Intermediate Hamiltonians for a sum of two powers

In the continuum in three dimensions, H = −∇² + V(r) (ħ = 1, mass ½), with V(r) = r² + 0.2r^(3/2). Bound the lowest level E with ℓ = 0 and with ℓ = 1, by splitting off a solvable harmonic Hamiltonian H₀ and projecting the rest on N functions. Errors, in brackets, are relative to the kinetic energy.

Bounds are rounded outwards (lower ones down, upper ones up). Errors come from the printed numbers; those marked "under" are worst cases, rounded up.

Write H = H₀ + W with W > 0. By Cauchy–Schwarz, W ≥ Σ|i⟩(B⁻¹)ᵢⱼ⟨j| for any N functions, where Bᵢⱼ = ⟨i|1/W|j⟩. Bazley takes H₀'s lowest eigenstates, so the levels are bounded below by those of an N×N matrix, but capped at the first level of H₀ that is left out. Ritz's upper bound uses ⟨i|W|j⟩ in place of B⁻¹. Integrals and eigenvalues are enclosed in interval arithmetic, and errors are measured from the middle of a validated node count's interval. The tables give that matrix's lowest eigenvalue, the cap, and the resulting bounds.

For ℓ = 0, 3.24980286 < E < 3.24980287, with a kinetic energy near 1.59, and the next level is between 7.470591 and 7.470592, with a kinetic energy near 3.68. The base potential r² leaves W = 0.2r^(3/2). H₀'s levels begin 3, 7 and 11, and its first two reduced radial functions are r e^(−r²/2) and (1 − 2r²/3)r e^(−r²/2). In the first, ⟨1/W⟩ ≈ 6.91367, whose inverse 0.144641 replaces ⟨W⟩ ≈ 0.255691. For N = 2, with normalized functions, B ≈ [[6.91367, 4.23374], [4.23374, 6.04946]] and B⁻¹ ≈ [[0.253122, −0.177148], [−0.177148, 0.289282]].
N | matrix's lowest | cap | lower | Ritz | lower, next level
1 | 3.145 | 7 | 3.14 (6.9%) | 3.2557 (0.37%) | 7.00 (13%)
2 | 3.24536 | 11 | 3.2453 (0.28%) | 3.249895 (0.0058%) | 7.29 (4.9%)
3 | 3.248956 | 15 | 3.24895 (0.054%) | 3.2498106 (0.00049%) | 7.4618 (0.24%)
4 | 3.249475 | 19 | 3.24947 (0.021%) | 3.2498046 (0.00011%) | 7.4691 (0.041%)
6 | 3.249701 | 27 | 3.24970 (0.0065%) | 3.24980310 (0.000015%) | 7.47032 (0.0074%)

Lowering the base to r² − 6 makes W more nearly constant, but lowers the caps. In its lowest state, ⟨1/W⟩ ≈ 0.1599537, whose inverse 6.25181 replaces ⟨W⟩ ≈ 6.25569. For N = 2, with normalized functions, B ≈ [[0.159953694, 0.00388827303], [0.00388827303, 0.154652388]] and B⁻¹ ≈ [[6.2556326, −0.15727922], [−0.15727922, 6.4700685]].
N | matrix's lowest | cap | lower | Ritz | lower, next level
1 | 3.25181 | 1 | 1.00 (141%) | 3.2557 (0.37%) | 1.00 (176%)
2 | 3.2497712 | 5 | 3.249771 (0.0020%) | 3.249895 (0.0058%) | 5.00 (67%)
3 | 3.24979418 | 9 | 3.2497941 (0.00055%) | 3.2498106 (0.00049%) | 7.470518 (0.0020%)
4 | 3.24979962 | 13 | 3.2497996 (0.00021%) | 3.2498046 (0.00011%) | 7.470573 (0.00050%)
6 | 3.249802012 | 21 | 3.24980201 (0.000054%) | 3.24980310 (0.000015%) | 7.4705888 (under 0.00009%)
The cap sets the lower bound on E at N = 1.
The lowered base gives the better lower bound on E at N = 2, 3, 4 and 6.

For ℓ = 1, 5.37556693 < E < 5.37556694, with a kinetic energy near 2.64, and the next level is between 9.574605 and 9.574606, with a kinetic energy near 4.72. With the base r², H₀'s levels begin 5, 9 and 13, and its first two reduced radial functions are r²e^(−r²/2) and (1 − 2r²/5)r²e^(−r²/2). In the first, ⟨1/W⟩ ≈ 3.45684, whose inverse 0.289282 replaces ⟨W⟩ ≈ 0.383537. For N = 2, with normalized functions, B ≈ [[3.45684, 1.63972], [1.63972, 3.19757]] and B⁻¹ ≈ [[0.382265, −0.196026], [−0.196026, 0.413260]].
N | matrix's lowest | cap | lower | Ritz | lower, next level
1 | 5.2893 | 9 | 5.289 (3.3%) | 5.3836 (0.30%) | 9.00 (12%)
2 | 5.37275 | 13 | 5.3727 (0.11%) | 5.37568 (0.0043%) | 9.42 (3.3%)
3 | 5.375227 | 17 | 5.37522 (0.013%) | 5.3755734 (0.00024%) | 9.5679 (0.14%)
4 | 5.3754720 | 21 | 5.375472 (0.0036%) | 5.3755680 (0.000040%) | 9.57381 (0.017%)
6 | 5.3755478 | 29 | 5.375547 (0.00076%) | 5.37556704 (4.0×10⁻⁶%) | 9.574516 (0.0019%)

Lowering the base to r² − 6 makes W more nearly constant, but lowers the caps. In its lowest state, ⟨1/W⟩ ≈ 0.156779, whose inverse 6.37841 replaces ⟨W⟩ ≈ 6.38354. For N = 2, with normalized functions, B ≈ [[0.156778932, 0.00435678787], [0.00435678787, 0.152247284]] and B⁻¹ ≈ [[6.3834844, −0.18267313], [−0.18267313, 6.5734891]].
N | matrix's lowest | cap | lower | Ritz | lower, next level
1 | 5.37841 | 3 | 3.00 (90%) | 5.3836 (0.30%) | 3.00 (139%)
2 | 5.3755354 | 7 | 5.375535 (0.0012%) | 5.37568 (0.0043%) | 7.00 (55%)
3 | 5.37556043 | 11 | 5.3755604 (0.00025%) | 5.3755734 (0.00024%) | 9.574527 (0.0017%)
4 | 5.37556506 | 15 | 5.3755650 (0.000073%) | 5.3755680 (0.000040%) | 9.574589 (0.00035%)
The cap sets the lower bound on E at N = 1.
The lowered base gives the better lower bound on E at N = 2, 3 and 4.